Consistent marginals for the spin-½ compass–Heisenberg J₁–J₂ chain with a three-spin term

Each site n ∈ ℤ has a spin Sₙ of length ½ (ħ = 1), and

H = Σₙ [−Sₙ·Sₙ₊₁ − 2 (SˣₙSˣₙ₊₁ + SᶻₙSᶻₙ₊₂) + 0.25 Sₙ·Sₙ₊₂ + SˣₙSᶻₙ₊₁Sˣₙ₊₂ + SʸₙSᶻₙ₊₁Sʸₙ₊₂].

Bound the ground-state energy per site, e, by requiring a cluster's density matrix to look translation invariant.

Gaps and percentages come from the printed, rounded numbers, unless stated otherwise.

On S₁S₂S₃, sharing each term equally among its copies gives

K = −(1/2) (S₁·S₂ + S₂·S₃) − Sˣ₁Sˣ₂ − Sˣ₂Sˣ₃ + (1/4) S₁·S₃ − 2 Sᶻ₁Sᶻ₃ + Sˣ₁Sᶻ₂Sˣ₃ + Sʸ₁Sᶻ₂Sʸ₃,

whose translates add up to H. The sectors of K begin at −0.91713 for even parity of the number of steps down from all spins up and −0.832 for odd. So e ≥ −0.9172 (bounds are verified and rounded outwards). Averaged over translations, the true state has the same reduced density matrix (marginal) on S₁S₂ and S₂S₃, and minimizing ⟨K⟩ under that condition raises the bound to −0.9047. To see what matters, each row below requires one more operator to have the same mean on all its copies in the cluster. Each was picked for its gain and simplicity, from up to 13 tried at that step.

operator | copies' means in the previous optimal density matrix | e ≥ | part of the full gain so far
Sᶻₙ | 0.17, 0.27, 0.17 | −0.9047 | 100%

The multipliers of these conditions add terms that cancel between translates. Rounded, they give the certificate

K′ = −0.5 S₁·S₂ − 0.5 S₂·S₃ − Sˣ₁Sˣ₂ − Sˣ₂Sˣ₃ + 0.25 S₁·S₃ − 2 Sᶻ₁Sᶻ₃ + Sˣ₁Sᶻ₂Sˣ₃ + Sʸ₁Sᶻ₂Sʸ₃ − 0.15 Sᶻ₁ + 0.3 Sᶻ₂ − 0.15 Sᶻ₃.

On ↑↑↑, ↑↓↓, ↓↑↓, ↓↓↑ the matrix is [[−0.6875, −0.25, 0, −0.25], [−0.25, 0.2875, −0.5, −0.125], [0, −0.5, 0.1125, −0.5], [−0.25, −0.125, −0.5, 0.2875]]. The sectors of K′ begin at −0.9047 for even parity and −0.891 for odd. So e ≥ −0.9047.

On S₁…S₅, equal shares give −0.8178, and equal marginals on S₁…S₄ and S₂…S₅ give −0.8005.

operator | copies' means in the previous optimal density matrix | e ≥ | part of the full gain so far | lost if only this row is dropped (from unrounded values)
SʸₙSʸₙ₊₁ | −0.090, −0.040, −0.040, −0.090 | −0.8102 | 44% | 37%
SˣₙSˣₙ₊₂ | 0.160, 0.182, 0.160 | −0.8071 | 62% | 24%
SᶻₙSʸₙ₊₁Sʸₙ₊₂ | −0.032, −0.017, −0.029 | −0.8055 | 71% | 10%
SʸₙSʸₙ₊₁Sᶻₙ₊₂ | −0.019, −0.018, −0.027 | −0.8041 | 79% | 10%
Sₙ·Sₙ₊₂ | 0.241, 0.246, 0.241 | −0.8030 | 86% | 8%
SʸₙSᶻₙ₊₁Sʸₙ₊₂ | −0.007, −0.012, −0.007 | −0.8026 | 88% | 3%

Rounded, the multipliers of these conditions give

K″ = −0.25 S₁·S₂ − 0.25 S₂·S₃ − 0.25 S₃·S₄ − 0.25 S₄·S₅ − 0.5 Sˣ₁Sˣ₂ − 0.5 Sˣ₂Sˣ₃ − 0.5 Sˣ₃Sˣ₄ − 0.5 Sˣ₄Sˣ₅ − 0.05 S₁·S₃ + 0.35 S₂·S₄ − 0.05 S₃·S₅ − 0.65 Sᶻ₁Sᶻ₃ − 0.7 Sᶻ₂Sᶻ₄ − 0.65 Sᶻ₃Sᶻ₅ + 0.35 (Sˣ₁Sᶻ₂Sˣ₃ + Sʸ₁Sᶻ₂Sʸ₃) + 0.3 (Sˣ₂Sᶻ₃Sˣ₄ + Sʸ₂Sᶻ₃Sʸ₄) + 0.35 (Sˣ₃Sᶻ₄Sˣ₅ + Sʸ₃Sᶻ₄Sʸ₅) − 0.15 Sʸ₁Sʸ₂ + 0.15 Sʸ₂Sʸ₃ + 0.15 Sʸ₃Sʸ₄ − 0.15 Sʸ₄Sʸ₅ − 0.15 Sˣ₁Sˣ₃ + 0.3 Sˣ₂Sˣ₄ − 0.15 Sˣ₃Sˣ₅ − 0.45 Sᶻ₁Sʸ₂Sʸ₃ + 0.3 Sᶻ₂Sʸ₃Sʸ₄ + 0.15 Sᶻ₃Sʸ₄Sʸ₅ + 0.15 Sʸ₁Sʸ₂Sᶻ₃ + 0.3 Sʸ₂Sʸ₃Sᶻ₄ − 0.45 Sʸ₃Sʸ₄Sᶻ₅ + 0.1 Sʸ₁Sᶻ₂Sʸ₃ − 0.2 Sʸ₂Sᶻ₃Sʸ₄ + 0.1 Sʸ₃Sᶻ₄Sʸ₅.

The sectors of K″ begin at −0.8031 for even parity and −0.8034 for odd. So e ≥ −0.8034. The last row's −0.8026 uses the multipliers before rounding, and the full −0.8005 uses all the conditions, in separate certificates.

Matrix-product states of bond dimension χ give e ≤ −0.755 (χ = 2) and −0.767 (χ = 4 to 32). The best product state found has −0.7356, so the correlation energy is about 0.0314. The table's three lower bounds impose no condition, equal means for the terms of H, and equal marginals. The gap from the third to −0.767 is given relative to the correlation energy.

cluster | states | no condition | terms of H | marginals | gap | time
S₁S₂S₃ | 8 | −0.9172 | −0.9172 | −0.9047 | 439% | 0.3 s
S₁…S₄ | 16 | −0.874 | −0.871 | −0.868 | 322% | 0.02 s
S₁…S₅ | 32 | −0.8178 | −0.811 | −0.8005 | 107% | 0.02 s
S₁…S₆ | 64 | −0.817 | −0.807 | −0.8002 | 106% | 0.04 s
S₁…S₇ | 128 | −0.8026 | −0.791 | −0.786 | 61% | 0.4 s

Hence −0.786 ≤ e ≤ −0.767. The lower bound comes from the marginals on S₁…S₇, by a separate certificate that is not printed. On S₁…S₇, operators outside H close 21% of the gap left at −0.791.

uncertified mean | optimum on 3 spins | on 7 | trial state
Sₙ·Sₙ₊₁ | 0.250 | 0.244 | 0.240
SˣₙSˣₙ₊₁ | 0.199 | 0.152 | 0.104
Sₙ·Sₙ₊₂ | 0.250 | 0.238 | 0.222
SᶻₙSᶻₙ₊₂ | 0.130 | 0.140 | 0.183
SˣₙSᶻₙ₊₁Sˣₙ₊₂ + SʸₙSᶻₙ₊₁Sʸₙ₊₂ | −0.060 | −0.015 | −0.011
Sᶻₙ | 0.259 | 0.003 | 0.399

The optimum has entropy under 0.01 bits on S₁S₂S₃ but 0.80 on S₁S₂, a drop that no translation-invariant state can have. On S₁…S₇ the drop is 0.42 bits.

With coefficient g on O = SˣₙSᶻₙ₊₁Sˣₙ₊₂ + SʸₙSᶻₙ₊₁Sʸₙ₊₂, equal marginals within S₁…S₆ and freshly optimized trial states with χ ≤ 16 give:

g | e ≥ | e ≤ | product state | gap | ⟨O⟩ at the optimum | in the trial state
0.25 | −0.794 | −0.761 | −0.700 | 54% | −0.003 | −0.005
0.5 | −0.796 | −0.763 | −0.712 | 65% | −0.007 | −0.007
1 | −0.8002 | −0.767 | −0.7356 | 106% | −0.014 | −0.011
1.5 | −0.809 | −0.780 | −0.760 | 145% | −0.022 | −0.036
2 | −0.823 | −0.800 | −0.784 | 144% | −0.031 | −0.045